A one-dimensional cluster A₄B₂ with contact forces

The real line holds four bosons A of mass 1 and two bosons B of mass 1. H = Σpᵢ²/2mᵢ + Σgᵢⱼδ(xᵢ − xⱼ) over 15 pairs (ħ = 1), where g(AA) = 1, g(AB) = −3 and g(BB) = 0. Is A₄B₂ stable, and where is the bottom E of its spectrum?

Decimal bounds, including those on the margin of stability, are rounded outwards (lower ones down, upper ones up). Percentages come from the printed bounds.

A pair of reduced mass μ has the cusp exp(−κ|x|), with κ = −μg: κ(AA) = −1 × 1/2 = −1/2, κ(AB) = 3 × 1/2 = 3/2 and κ(BB) = 0 × 1/2 = 0. So AB is bound at −½ × 3/2 × 3 = −9/4.

Hall–Post: the internal kinetic energy is the sum of the pairs' relative ones with weights (mᵢ + mⱼ)/6, and each weight divides that pair's energy. Dropping the AA repulsion leaves E ≥ −8 × (9/4)/(1/3) = −54.

Barta: E is at least the least Hψ/ψ of any positive ψ. The product ψ of the 15 cusps cancels every δ, and decays in each gap at the rate a = Σκ of the pairs spanning it. With vᵢ = −∂ᵢ ln ψ/mᵢ, the nine orderings up to reflection have
ordering | a | v | Hψ/ψ = −Σ½mv² | probability
AAAABB | 3/2, 4, 15/2, 12, 6 | −3/2, −5/2, −7/2, −9/2, 6, 6 | −113/2 | 36/2321
AAABAB | 3/2, 4, 15/2, 9/2, 6 | −3/2, −5/2, −7/2, 3, −3/2, 6 | −34 | 96/2321
AAABBA | 3/2, 4, 15/2, 9/2, 3/2 | −3/2, −5/2, −7/2, 3, 3, 3/2 | −41/2 | 384/2321
AABAAB | 3/2, 4, 4, 9/2, 6 | −3/2, −5/2, 0, −1/2, −3/2, 6 | −47/2 | 180/2321
AABABA | 3/2, 4, 4, 9/2, 3/2 | −3/2, −5/2, 0, −1/2, 3, 3/2 | −10 | 720/2321
AABBAA | 3/2, 4, 4, 4, 3/2 | −3/2, −5/2, 0, 0, 5/2, 3/2 | −17/2 | 405/2321
ABAAAB | 3/2, 9/2, 4, 9/2, 6 | −3/2, −3, 1/2, −1/2, −3/2, 6 | −25 | 160/2321
ABAABA | 3/2, 9/2, 4, 9/2, 3/2 | −3/2, −3, 1/2, −1/2, 3, 3/2 | −23/2 | 320/2321
BAAAAB | 6, 9/2, 4, 9/2, 6 | −6, 3/2, 1/2, −1/2, −3/2, 6 | −77/2 | 20/2321
The least value, in AAAABB, proves E ≥ −113/2 = −56.5000. The probabilities go as 1/Πa, halved for AABBAA, ABAABA and BAAAAB with no separate mirror image, and averaging gives E ≤ −6635/422 ≤ −15.7227.

The v need not be a gradient. Squaring ∂ᵢ + mᵢvᵢ proves E ≥ −max Σ½mv² whenever the separation speeds of two neighbours, before and after their exchange, add up to at least −2g: −2 for AA, 6 for AB and 0 for BB. The optimum rounds to this, with v reversed and negated in mirror images.
ordering | v | Σ½mv²
AAAABB | −0.17, −1.17, −2.17, −3.17, 3.35, 3.35 | 19.3003
AAABAB | −1.1, −2.1, −3.1, 1.08, 0.56, 4.68 | 19.3062
AAABBA | −1.39, −2.39, −3.39, 1.77, 1.77, 3.65 | 19.3623
AABAAB | −2.01, −3.01, −0.83, 0.99, −0.01, 4.89 | 19.3407
AABABA | −2.42, −3.42, −0.66, 0.18, 2.61, 3.71 | 19.2985
AABBAA | −2.57, −3.57, 0, 0, 3.57, 2.57 | 19.3498
ABAAAB | −2.94, −2.54, 1.28, 0.28, −0.72, 4.62 | 19.3374
ABAABA | −3.4, −2.74, 0.5, −0.5, 2.74, 3.4 | 19.3176
BAAAAB | −4.1, 1.5, 0.5, −0.5, −1.5, 4.1 | 19.31
In AABABA, for instance, AA has 2 × (−1) = −2, AB has 2.76 + 3.24 = 6 with ABAABA, BA has 0.84 + 5.16 = 6 with AAABBA, AB has 2.43 + 3.57 = 6 with AABBAA and BA has 1.1 + 4.9 = 6 with AABAAB. Hence E ≥ −19.3623.

For an upper bound, let the rate in a gap depend freely on the two groups that it separates: a = 2.5 for A–A₃B₂, 5.1 for B–A₄B, 5 for A₂–A₂B₂, 5.1 for AB–A₃B, 9.8 for B₂–A₄, 7.5 for A₃–AB₂ and 5.2 for A₂B–A₂B.
ordering | probability, rounded to sum to 1 | v | Σ½mv² | contacts Σga
AAAABB | 0.0412 | −2.5, −2.5, −2.5, −2.3, 4.7, 5.1 | 36.07 | 2.5 + 5 + 7.5 − 29.4 = −14.4
AAABAB | 0.0791 | −2.5, −2.5, −2.5, 2.4, 0, 5.1 | 25.26 | 2.5 + 5 − 22.5 − 15.3 − 15.3 = −45.6
AAABBA | 0.1613 | −2.5, −2.5, −2.5, 2.4, 2.6, 2.5 | 18.76 | 2.5 + 5 − 22.5 − 7.5 = −22.5
AABAAB | 0.1140 | −2.5, −2.5, −0.2, 0.1, 0, 5.1 | 19.28 | 2.5 − 15 − 15.6 + 5.1 − 15.3 = −38.3
AABABA | 0.2326 | −2.5, −2.5, −0.2, 0.1, 2.6, 2.5 | 12.78 | 2.5 − 15 − 15.6 − 15.3 − 7.5 = −50.9
AABBAA | 0.1186 | −2.5, −2.5, −0.2, 0.2, 2.5, 2.5 | 12.54 | 2.5 − 15 − 15 + 2.5 = −25
ABAAAB | 0.1118 | −2.5, −2.6, −0.1, 0.1, 0, 5.1 | 19.52 | −7.5 − 15.3 + 5.2 + 5.1 − 15.3 = −27.8
ABAABA | 0.1140 | −2.5, −2.6, −0.1, 0.1, 2.6, 2.5 | 13.02 | −7.5 − 15.3 + 5.2 − 15.3 − 7.5 = −40.4
BAAAAB | 0.0274 | −5.1, 0, −0.1, 0.1, 0, 5.1 | 26.02 | −15.3 + 5.1 + 5.2 + 5.1 − 15.3 = −15.2
The unrounded entries give E ≤ −17.5855, and sums of 3, 8 and 24 such functions, which lack in–out correlation between identical particles, give −17.6844, −17.7837 and −17.8596 (1.3 s).

Against E ≤ −17.8596, relative gaps are 202% for Hall–Post, 216% for Barta and 8.2% for the unrounded v, whose bound is −19.3261 (30 ms). Dropping the AA repulsion lowers that to −26.345. Uncertified, the optimum's multipliers (and the trial state) give probability 0.171 (0.226) to AABABA, 0.155 (0.162) to AAABBA and 0.130 (0.115) to AABAAB, the trial state's three likeliest orderings, while ⟨δ⟩ is 0.88 (1.08) for AA, 1.83 (1.75) for AB and 1.69 (1.65) for BB.

The same bound on the fragments gives thresholds of at least −14.9937 for A + A₃B₂, at least −10.0852 for A₂ + A₂B₂, at least −8.4244 for A₂B + A₂B, at least −8.1070 for AB + A₃B, at least −7.1656 for B + A₄B, at least −4.8231 for A₃ + AB₂ and 0 for B₂ + A₄. So A₄B₂ is stable, by at least 2.8659, or about 16% of |E|.